The first gap of a non-separable three-dimensional optical lattice, without searching the zone

An atom in the infinite continuum has H = −(∂x² + ∂y² + 2∂z²) + V, of period 2π in each coordinate, with

V = −0.5 C₁ − 0.6 C₂ − 0.6 C₃ − 0.2 C₄ − 0.2 C₅ − 0.1 C₆
C₁ = cos x
C₂ = cos y
C₃ = cos z
C₄ = cos x cos z
C₅ = cos x cos y cos z
C₆ = cos 2x cos y cos z

All quantities are dimensionless, and Eₙ(k) is the nth Bloch level. Bound Δ = min E₂(k) − max E₁(k).

Bounds are rounded outwards (lower ones down, upper ones up). Percentages and bounds on Δ come from the printed numbers.

First compare with separable potentials. For factors in [−1, 1], a product falls short of 1 by at most the sum of their shortfalls, and is at most the mean of their squares. Both bounds are exact at the origin:

−1 + cos x + cos z ≤ C₄ ≤ 1/2 + (1/4) cos 2x + (1/4) cos 2z
−2 + cos x + cos y + cos z ≤ C₅ ≤ 1/2 + (1/6) cos 2x + (1/6) cos 2y + (1/6) cos 2z
−2 + cos 2x + cos y + cos z ≤ C₆ ≤ 1/2 + (1/6) cos 4x + (1/6) cos 2y + (1/6) cos 2z
V ≥ V₋ = −0.25 − 0.5 cos x − (1/12) cos 2x − (1/60) cos 4x − 0.6 cos y − 0.05 cos 2y − 0.6 cos z − 0.1 cos 2z
V ≤ V₊ = 0.8 − 0.9 cos x − 0.1 cos 2x − 0.9 cos y − 1.1 cos z

Their bands are sums of one-dimensional bands, whose edges are periodic or antiperiodic levels. Leaving out the constants:

axis | V₋: band 1 starts above | V₋: band 2 starts above | V₊: band 1 ends below
x | −0.121 | 0.474 | −0.300
y | −0.164 | 0.505 | −0.281
z | −0.091 | 0.782 | −0.115

So E₁ ≤ 0.8 − 0.3 − 0.281 − 0.115 = 0.104 and, exciting along x, E₂ ≥ −0.25 + 0.474 − 0.164 − 0.091 = −0.031. These bounds overlap, so they don't decide whether there is a gap.

Next put walls at x, y, z = ±π. Every Bloch state is allowed by free (Neumann) walls, and every state within hard (Dirichlet) walls obeys any Bloch condition. So at all k, E₂ is at least the second free level N₂, and E₁ at most the first hard level D₁. The box's states separate by parity. Term by term, V ≥ v = −(0.5×1 + 0.6×1 + 0.6×1 + 0.2×1 + 0.2×1 + 0.1×1) = −2.2.

The factor cosⁿ(x/2) vanishes on the walls, and has ⟨−∂x²⟩ = n²/(8n − 4) and ⟨cos hx⟩ = n!²/[(n − h)!(n + h)!]. The product with n = 2, 2 and 1 has kinetic energy 1/3 + 1/3 + 1/2, and ⟨C₁⟩ = 2/3, ⟨C₂⟩ = 2/3, ⟨C₃⟩ = 1/2, ⟨C₄⟩ = 1/3, ⟨C₅⟩ = 2/9 and ⟨C₆⟩ = 1/18. So D₁ ≤ 0.017.

N₂ is the least of the second all-even free level and the other parities' lowest ones.

In large bases of sines and cosines, Ritz's method and a Schur complement, with V ≥ −2.2 on the omitted functions, give:

walls | first function | its energy | lowest level | second level
free | 1 | 0 | [−0.406, −0.405] | [0.843, 0.844]
free | sin(z/2) | 0.8 | [0.546, 0.547] | –
free | sin(y/2) | 0.55 | [0.279, 0.280] | –
free | sin(x/2) | 0.5 | [0.24408, 0.24409] | –
free | sin(y/2) sin(z/2) | 1.35 | [1.180, 1.181] | –
free | sin(x/2) sin(z/2) | 1.25 | [1.031, 1.032] | –
free | sin(x/2) sin(y/2) | 1.05 | [0.886, 0.887] | –
free | sin(x/2) sin(y/2) sin(z/2) | 1.825 | [1.718, 1.719] | –
hard | cos(x/2) cos(y/2) cos(z/2) | 0.075 | [−0.06013, −0.06012] | –

So N₂ ≥ 0.24408, from the sin(x/2) level, D₁ ≤ −0.06012, and Δ ≥ 0.30420. Conversely, E₂ ≤ 0.24409 at k = (1/2, 0, 0) and E₁ ≥ −0.06013 at (1/2, 1/2, 1/2), so Δ ≤ 0.30422. Reflected in the walls, a box's states are Bloch states, and here the walls lose nothing within the precision. Smaller bases, with at least one function for each level, fall short of that upper bound on Δ as follows.

kinetic energy up to | free functions | N₂ ≥ | D₁ ≤ | Δ ≥ | relative shortfall | time
1 | 10 | −1.08 | 0.08 | −1.16 | 481% | 34 ms
2.5 | 26 | 0.18 | 0.08 | 0.10 | 67% | 93 ms
5 | 59 | 0.2422 | −0.0530 | 0.2952 | 3.0% | 41 ms
10 | 138 | 0.24406 | −0.05981 | 0.30387 | 0.12% | 39 ms
20 | 343 | 0.24408 | −0.06012 | 0.30420 | 0.0066% | 57 ms

Moving one pair of walls to 0 and 2π gives N₂ ≥ −0.336 and D₁ ≤ 0.619 for x; N₂ ≥ −0.342 and D₁ ≤ 0.603 for y; N₂ ≥ −0.178 and D₁ ≤ 0.737 for z. Each of these fails to separate the bands.